Testing the largest local energy for a well between two plateaus

(a) A particle on the line has H = −d²/dx² + V with V = −4 tanh⁴x − 4 tanh³x + 12 tanh²x (ħ²/2m = 1). E₀ is its lowest energy. Put t = tanh x ∈ (−1, 1), so that t′ = 1 − t² and V = −4t⁴ − 4t³ + 12t², which tends to 12 on the left and 4 on the right. Let φ > 0 have −φ′/φ = W, where W = 3t − 1/2. Prove or refute the claim E₀ ≤ sup Hφ/φ.
(b) A particle on the line has H = −d²/dx² + V with V = −4 tanh⁴x − 4 tanh³x + 20 tanh²x (ħ²/2m = 1). Put t = tanh x ∈ (−1, 1), so that t′ = 1 − t² and V = −4t⁴ − 4t³ + 20t², which tends to 20 on the left and 12 on the right. Let φ > 0 have −φ′/φ = W, where W = 3t − 1. The rest is as in (a).

Bounds are rounded outwards (lower ones down, upper ones up). Gaps and percentages come from the rounded numbers as printed.

(a) The local energy is U = Hφ/φ = V + W′ − W². Here
  W′ = 3 − 3t² and W² = 9t² − 3t + 1/4
  U = −4t⁴ − 4t³ + 3t + 11/4
  18/5 − U = 4t⁴ + 4t³ − 3t + 17/20 = 4(t² + t/2 − 3/8)² + 2(t − 3/8)² + 1/160 ≥ 0
so sup U ≤ 18/5 = 3.6. As W runs from −7/2 to 5/2, φ decays and its energy is an average of U, and the claim is true.

The other half of Barta's inequality, E₀ ≥ inf U, holds for any other W too, and needs no decay. With W = bt³ + at, U = −b²t⁶ − (2ab + 3b + 4)t⁴ − 4t³ + (−a² − a + 3b + 12)t² + a, and inf U is largest near a = 2.33 and b = −1.04. For W = 23t/10 − t³,
  W′ = 3t⁴ − 53t²/10 + 23/10 and W² = t⁶ − 23t⁴/5 + 529t²/100
  U = −t⁶ + 18t⁴/5 − 4t³ + 141t²/100 + 23/10
  U − 23/10 = −t⁶ + 18t⁴/5 − 4t³ + 141t²/100 = t²(1 − t)[(t − 1/2)²(t + 2) + (9/10 − 17t/20)] + t²/100 ≥ 0
so E₀ ≥ 23/10 = 2.3.

Upper bound. Take ψ = χ = e^(x/4) (sech x)^(5/2), so that ψ′/χ = 1/4 − 5t/2. Averaging over the normalized χ², (n + 5)⟨tⁿ⁺¹⟩ = n⟨tⁿ⁻¹⟩ + (1/2)⟨tⁿ⟩, so ⟨t⟩ = 1/10, ⟨t²⟩ = 7/40, ⟨t³⟩ = 23/560 and ⟨t⁴⟩ = 611/8960. Then
  kinetic = ⟨25t²/4 − 5t/4 + 1/16⟩ = 35/32 − 1/8 + 1/16 = 33/32
  potential = ⟨−4t⁴ − 4t³ + 12t²⟩ = −611/2240 − 23/140 + 21/10 = 745/448
and E₀ ≤ 33/32 + 745/448 = 1207/448 < 2.695.

So 2.300 ≤ E₀ ≤ 2.695, a gap of 29% of the binding energy (1.34 below the continuum at 4). Numerically (uncertified) E₀ ≈ 2.6597. On the same scale the lower bound misses it by 27%, and the upper bounds 3.600 and 2.695 by 70% and 2.6%.

(b) Here
  W′ = 3 − 3t² and W² = 9t² − 6t + 1
  U = −4t⁴ − 4t³ + 8t² + 6t + 2
  209/25 − U = 4t⁴ + 4t³ − 8t² − 6t + 159/25 = 4(t² + t/2 − 6/5)² + (3/5)(1 − t)² ≥ 0
so sup U ≤ 209/25 = 8.36. As W runs from −4 to 2, φ decays and its energy is an average of U, and the claim is true.

With W = bt³ + at, U = −b²t⁶ − (2ab + 3b + 4)t⁴ − 4t³ + (−a² − a + 3b + 20)t² + a, and inf U is largest near a = 3.61 and b = −0.781. For W = 18t/5 − 4t³/5,
  W′ = 12t⁴/5 − 6t² + 18/5 and W² = 16t⁶/25 − 144t⁴/25 + 324t²/25
  U = −16t⁶/25 + 104t⁴/25 − 4t³ + 26t²/25 + 18/5
  U − 18/5 = −16t⁶/25 + 104t⁴/25 − 4t³ + 26t²/25 = t²(t − 1/2)²[(1 − t)(16t/25 + 32/25) + 56/25] + (4/25)t²(1 − t)² ≥ 0
so E₀ ≥ 18/5 = 3.6.

Upper bound. Take ψ = χ = sech⁴x, so that ψ′/χ = −4t. Averaging over the normalized χ², (n + 8)⟨tⁿ⁺¹⟩ = n⟨tⁿ⁻¹⟩, so ⟨t²⟩ = 1/9, ⟨t³⟩ = 0 and ⟨t⁴⟩ = 1/33. Then
  kinetic = ⟨16t²⟩ = 16/9
  potential = ⟨−4t⁴ − 4t³ + 20t²⟩ = −4/33 + 20/9 = 208/99
and E₀ ≤ 16/9 + 208/99 = 128/33 < 3.879.

So 3.600 ≤ E₀ ≤ 3.879, a gap of 7.3% of the zero-point energy. Numerically (uncertified) E₀ ≈ 3.8410. On the same scale the lower bound misses it by 6.3%, and the upper bounds 8.360 and 3.879 by 118% and 0.99%.